Cluster expansion of a lattice gas on the 1/5-depleted square lattice: how to share the energy among clusters

The infinite 1/5-depleted square lattice consists of the integer points (x, y) with x + 2y not divisible by 5, with metric R² = x² + y². Each site has an occupation n = 0 or 1, and H = Σ V nᵢnⱼ + Σ W nᵢnⱼnₖ − Σ μ nᵢ, counting each pair once, with couplings labelled by symmetry class. W acts on every image of the right triangle (1,0), (0,1), (1,1) (1 per site).

class | R² | example | pairs per site
1 | 1 | (1,0) to (2,0) | 1
1′ | 1 | (0,1) to (1,1) | 1/2

Bound the ground-state energy per site, E₀, for (V₁, V₁′, W, μ) = (3, 1, 1, 8), (5, −1, −1, 2) and (3, 3, 1, 9).

With spatial averages θ = ⟨n⟩, P = ⟨nᵢnⱼ⟩ and T = ⟨nᵢnⱼnₖ⟩, the energy per site is E = V₁P₁ + (1/2)V₁′P₁′ + WT − μθ. If a cluster's energy ε averages to E over its symmetry images, then E₀ ≥ min ε. Equal shares divide each coefficient by the number of such terms in the cluster. Optimized shares, from a linear program, move weight between terms that are congruent under the lattice's symmetries. Consistent marginals also allow differences of congruent products that are not in H, which average to zero too. Every bound is checked exactly on all states. The clusters need not be nested, and a site's letter also stands for its value.

sites | cluster | terms in θ, P₁, P₁′, T | states up to symmetry
4 | a (1,0), b (0,1), c (1,1), d (0,2) | 4, 2, 1, 2 | 10
8 | a (−1,−1), b (0,−1), c (1,−1), d (−1,0), e (1,0), f (−1,1), g (0,1), k (1,1) | 8, 4, 4, 4 | 70
12 | a (0,−2), b (−1,−1), c (0,−1), d (1,−1), e (−2,0), f (−1,0), g (1,0), k (2,0), l (−1,1), m (0,1), o (1,1), p (0,2) | 12, 8, 4, 8 | 1044

The 4-site cluster can be checked by hand. The table below lists its states up to symmetry, with their sums of the terms in θ, P₁, P₁′, T, and their energies.
For (3, 1, 1, 8), equal shares for (θ, P₁, P₁′, T) are (−2, 3/2, 1/2, 1/2), which gives ε₁ ≥ −9/2. Adding (1/3)(a + d) − (1/3)(b + c), which averages to 0, gives ε₁′ ≥ −25/6.
For (5, −1, −1, 2), equal shares are (−1/2, 5/2, −1/2, −1/2), which gives ε₂ ≥ −3/2. Adding −(1/8)(a + d) + (1/8)(b + c), which averages to 0, gives ε₂′ ≥ −5/4.
For (3, 3, 1, 9), equal shares are (−9/4, 3/2, 3/2, 1/2), which gives ε₃ ≥ −21/4. Adding (3/4)(a + d) − (3/4)(b + c), which averages to 0, gives ε₃′ ≥ −9/2.

abcd | sums of its terms | 2ε₁ | 6ε₁′ | 2ε₂ | 8ε₂′ | 4ε₃ | 2ε₃′
0000 | 0, 0, 0, 0 | 0 | 0 | 0 | 0 | 0 | 0
0001 | 1, 0, 0, 0 | −4 | −10 | −1 | −5 | −9 | −3
0010 | 1, 0, 0, 0 | −4 | −14 | −1 | −3 | −9 | −6
0011 | 2, 0, 0, 0 | −8 | −24 | −2 | −8 | −18 | −9
0101 | 2, 1, 0, 0 | −5 | −15 | 3 | 12 | −12 | −6
0110 | 2, 0, 1, 0 | −7 | −25 | −3 | −10 | −12 | −9
0111 | 3, 1, 1, 1 | −7 | −23 | 0 | 1 | −13 | −8
1001 | 2, 0, 0, 0 | −8 | −20 | −2 | −10 | −18 | −6
1011 | 3, 1, 0, 0 | −9 | −25 | 2 | 7 | −21 | −9
1111 | 4, 2, 1, 2 | −7 | −21 | 3 | 12 | −14 | −7

For (3, 1, 1, 8), take vacancies only where 2x − y ≡ 1, 4, 8, 12 mod 15 (12-site cell). Its moments (θ, P₁, P₁′, T) are (2/3, 1/3, 1/3, 0), so E₀ ≤ −25/6. The table gives a lowest state of each cluster under equal shares, and its lower bounds. Gaps, in brackets, are relative to the ordering energy (a uniformly random configuration’s energy minus this one’s), −3 + 25/6 = 7/6. Consistent marginals gain nothing over optimized shares on these clusters.

sites | lowest state | equal | optimized
4 | 1011 | −9/2 (29%) | −25/6
8 | 10111101 | −17/4 (7.1%) | −25/6
12 | 110110011011 | −16/3 (100%) | −25/6

So E₀ = −25/6. On 4 sites equal shares pick 1011, which, averaged over the cluster's symmetries, gives ⟨b⟩ = 1/2 but ⟨a⟩ = 1, although these are congruent.

For (5, −1, −1, 2), take particles only where 2x − y ≡ 2, 3 mod 5 (4-site cell). Its moments are (1/2, 0, 1/2, 0), so E₀ ≤ −5/4. Gaps, in brackets, are relative to the ordering energy, 5/4. Consistent marginals gain nothing over optimized shares on these clusters. An entry “same” repeats the bound to its left.

sites | lowest state | equal | optimized
4 | 0110 | −3/2 (20%) | −5/4
8 | 00111100 | −5/4 | same
12 | 110110011011 | −4/3 (6.7%) | −5/4

So E₀ = −5/4.

For (3, 3, 1, 9), take particles only where x + y ≡ 0 mod 2 (8-site cell). Its moments are (1/2, 0, 0, 0), so E₀ ≤ −9/2. Gaps, in brackets, are relative to the ordering energy, −13/4 + 9/2 = 5/4. Consistent marginals gain nothing over optimized shares on these clusters.

sites | lowest state | equal | optimized
4 | 1011 | −21/4 (60%) | −9/2
8 | 01011010 | −9/2 | same
12 | 110110011011 | −6 (120%) | −9/2

So E₀ = −9/2.

The linear programs for the two largest clusters took 0.05 s on 8 sites and 0.3 s on 12 sites.